An electron and a repulsive charge in a hard sphere with a field gradient, a rhombic field and a magnetic field

In atomic units and without spin, H = ½(p + A)² + 1/r + 6(2z² − x² − y²) + 5(x² − y²), with A = 2(−y, x, 0), in the continuum ball r < 1, with ψ = 0 at its wall. Enclose E, the lowest level with L_z ≡ 1 mod 2 and even parity in z. Levels are counted within that sector.

Bounds are rounded outwards (lower ones and floors down, upper ones up). Gaps come from the printed numbers.

Split off U = 6(2z² − x² − y²) + 5(x² − y²) + 2(x² + y²), which is at least −6 − 5 = −11 in the ball. The rest, including 2L_z, separates, and local energies bound its first levels:
level | orbital (m) | at least | with U = −11
1 | 2p (−1) | 9.92 | −1.08
2 | 2p (1) | 13.92 | 2.92
3 | 4f (−3) | 19.92 | 8.92
4 | 4f (−1) | 23.92 | 12.92
5 | 4f (1) | 27.92 | 16.92

Try f = r(1 − r)Y(1, −1), where Y(ℓ, m) are normalized spherical harmonics with Condon–Shortley signs.
  (2z² − x² − y²)Y(1, −1) = r²[−(2/5)Y(1, −1) + (6√14/35)Y(3, −1)], and ⟨r²⟩ = 5/12.
  (x² − y²)Y(1, −1) = r²[−(2/5)Y(1, 1) + (√14/35)Y(3, 1) + (√210/35)Y(3, −3)], and ⟨r²⟩ = 5/12.
  (x² + y²)Y(1, −1) = r²[(4/5)Y(1, −1) − (2√14/35)Y(3, −1)], and ⟨r²⟩ = 5/12.
With ⟨½p²⟩ = 21/2 and ⟨1/r⟩ = 7/4, E ≤ 10.5 + 1.75 − 2 − 1 + 2/3 ≤ 9.92, and the variance is 31.93. Temple's bound E ≥ ⟨H⟩ − variance/(ρ − ⟨H⟩) needs a floor ρ under level 2 but above ⟨H⟩, and 2.92 is too low.

To raise it, replace U by sU − 11(1 − s), so that every level rises with s. A floor ρ for one level then stays valid at larger s. There, each negative root of (H − ρ)v = μ(H − ρ)²v in a basis gives a floor ρ + 1/μ for one of the levels below (Lehmann). With 336 polynomials, and each s chosen beforehand from their Ritz values:
s | floor used | new floors, from level 1 | seconds, given the matrices
0.25 | 16.92 for level 5 | 1.57, 5.59, 11.39, 16.08 | 0.03
0.7 | 16.08 for level 4 | 6.21, 10.39, 15.79 | 0.03
1 | 15.79 for level 3 | 9.22, 13.58 | 0.03
With ρ = 13.58 as the floor for level 2, the single function f gives E ≥ 9.917 − 31.93/3.663 ≥ 1.2. Two orthogonal functions, each normalized, do better:
function | row of H | row of H² | coefficient
r(1 − r)Y(1, 1) | 13.917, −0.833 | 225.60, −21.05 | 1
r(1 − r)Y(1, −1) | −0.833, 9.917 | −21.05, 130.27 | 5
That mixture has ⟨H⟩ ≈ 253.512/26 ≈ 9.750, ⟨H²⟩ ≈ 3271.85/26 ≈ 125.84 and variance 30.8, so 1.7 ≤ E ≤ 9.8.

Lehmann's lower bound is Temple's for the best mixture. Here it and Ritz's upper bound use polynomials in r, x, y and z that vanish at the wall, and Δ ≈ 4.35 is the distance to level 2.
degree | functions | Lehmann from 13.58 | Ritz | gap/Δ | seconds, given the matrices
2 | 2 | 1.7 | 9.8 | 1.9 | 0.003
3 | 4 | 6.7 | 9.6 | 0.67 | 0.003
4 | 10 | 8.83 | 9.28 | 0.10 | 0.003
5 | 16 | 9.182 | 9.232 | 0.011 | 0.003
6 | 28 | 9.209 | 9.228 | 0.0044 | 0.003
8 | 60 | 9.22642 | 9.22663 | 4.8e-5 | 0.004
10 | 110 | 9.22661955 | 9.22662031 | 1.7e-7 | 0.008
The first floor, 2.92, is below E itself.

The best function has ⟨2z² − x² − y²⟩ ≈ −0.210 (f has −0.167), ⟨x² − y²⟩ ≈ −0.100 (f has 0) and ⟨x² + y²⟩ ≈ 0.333 (f has 0.333), and its largest weights are 0.9452 on Y(1, −1), 0.0359 on Y(1, 1), 0.0091 on Y(3, −3), 0.0088 on Y(3, −1) and 8.2e-4 on Y(3, 1) (uncertified).

Scaling the applied fields:
factor | steps in s | level 2's floor before | after | lower | upper
0.1 | 1 | 11.02 | 12.05 | 11.6232 | 11.6233
0.3 | 1 | 9.22 | 12.32 | 11.0374 | 11.0375
0.7 | 1 | 5.62 | 12.98 | 9.9559 | 9.9560
1 | 3 | 2.92 | 13.58 | 9.2266 | 9.2267
1.3 | 4 | 0.22 | 14.26 | 8.5647 | 8.5648